Four polarized electrons on a sphere around a monopole

Four polarized electrons move on a continuous sphere of radius R = 3 bohr, pierced evenly by eight flux quanta (all Landau levels, no Zeeman term). In units of R and ħ²/mR², and with kinetic momenta π, H = Σ½πᵢ² + ΣV over six pairs, with V = 3/r along the chord r. E is the lowest level with L = 3.

Bounds are rounded outwards (lower ones down, upper ones up). Gaps come from the printed numbers.

Shells l = 4, 5, 6, 7, … have energies 2, 7, 13, 20, … This symmetry first occurs in the configuration (4)⁴, and has 1, 6, 10, 7, 8, 23, 5, … multiplets at kinetic energies 8, 13, 18, 19, 23, 24, 26, … So r ≤ 2 gives E ≥ 8 + 6 × 1.5 = 17.

In Legendre polynomials 1/r = ΣPₖ and r = 4/3 − (4/5)P₁ − (4/21)P₂ − (4/45)P₃ − (4/77)P₄ − … By exchange symmetry and angular momentum J, that state and the first of some other symmetries have these numbers of pairs.
pair | J | ⟨1/r⟩ = ⟨P₀⟩ + ⟨P₁⟩ + … | ⟨r⟩ | L = 3 | L = 5 | L = 0 | L = 7
(4)², antisymmetric | 1 | 1 − 19/25 + 119/275 − 49/275 + 7/143 + … = 228/425 | 3024/1615 | 5/6 | 8/15 | 11/15 | 1/10
(4)², antisymmetric | 3 | 1 − 14/25 + 334/3025 + 191/3025 − 73/1573 + … ≈ 0.57654 | 1.7568 | 47/33 | 322/165 | 1372/495 | 628/495
(4)², antisymmetric | 5 | 1 − 1/5 − 133/605 + 49/605 + 581/20449 + … ≈ 0.67882 | 1.5269 | 13/6 | 47/39 | 5/9 | 529/234
(4)², antisymmetric | 7 | 1 + 8/25 − 392/3025 − 392/3025 − 784/20449 + … ≈ 1.0171 | 1.1157 | 52/33 | 991/429 | 64/33 | 339/143
For L = 3, first order is 8 + 3 × (0.4471 + 0.8211 + 1.4708 + 1.6027), so E ≤ 21.026. Bazley's V ≥ Π(ΠV⁻¹Π)⁻¹Π, with Π projecting on this configuration, puts 1/⟨r⟩ for ⟨1/r⟩, giving 8 + 3 × (0.4451 + 0.8107 + 1.4190 + 1.4123) ≈ 20.261, but the untouched levels start at 13, so only that much is proved.

Projecting V + c on all products under a kinetic cut leaves the others above cut − 6c. For example 1/(V + 2.1) ≈ 0.221 − 0.0816P₁ − 0.0389P₂ − 0.0224P₃ − … Against Rayleigh–Ritz there, relative to the Coulomb shift 12.8:
cut | multiplets | c | lower | upper | gap | time
18 | 7 | 0 | 18.000 | 20.931 | 23% | 70 ms
23 | 24 | 0.3 | 20.763 | 20.857 | 0.73% | 0.19 s
26 | 55 | 0.8 | 20.796 | 20.842 | 0.36% | 0.43 s
34 | 120 | 2.1 | 20.813 | 20.837 | 0.19% | 1.7 s
At the last cut c = 0 would give 20.805. Altogether 20.813 ≤ E ≤ 20.837. In the trial state's main configurations, the projected (and trial) state has weight 0.979 (0.977) in (4)⁴, 0.015 (0.016) in (4)³(5), 0.004 (0.004) in (4)²(5)² and 0.002 (0.002) in (4)³(6), and its pairs average P₁ ≈ −0.242 (−0.243), P₂ ≈ −0.040 (−0.040) and P₃ ≈ −0.020 (−0.021).

The same method encloses those other symmetries' lowest levels.
symmetry | first in | first order | lowest level | against E
L = 5 | (4)⁴ | 8 + 3 × (0.2861 + 1.1251 + 0.8181 + 2.3495) ≈ 21.736 | [21.291, 21.338] | 0.454 to 0.525 above
L = 0 | (4)⁴ | 8 + 3 × (0.3934 + 1.5980 + 0.3771 + 1.9726) ≈ 21.023 | [20.727, 20.769] | 0.044 to 0.110 below
L = 7 | (4)⁴ | 8 + 3 × (0.0536 + 0.7314 + 1.5346 + 2.4112) ≈ 22.192 | [21.720, 21.761] | 0.883 to 0.948 above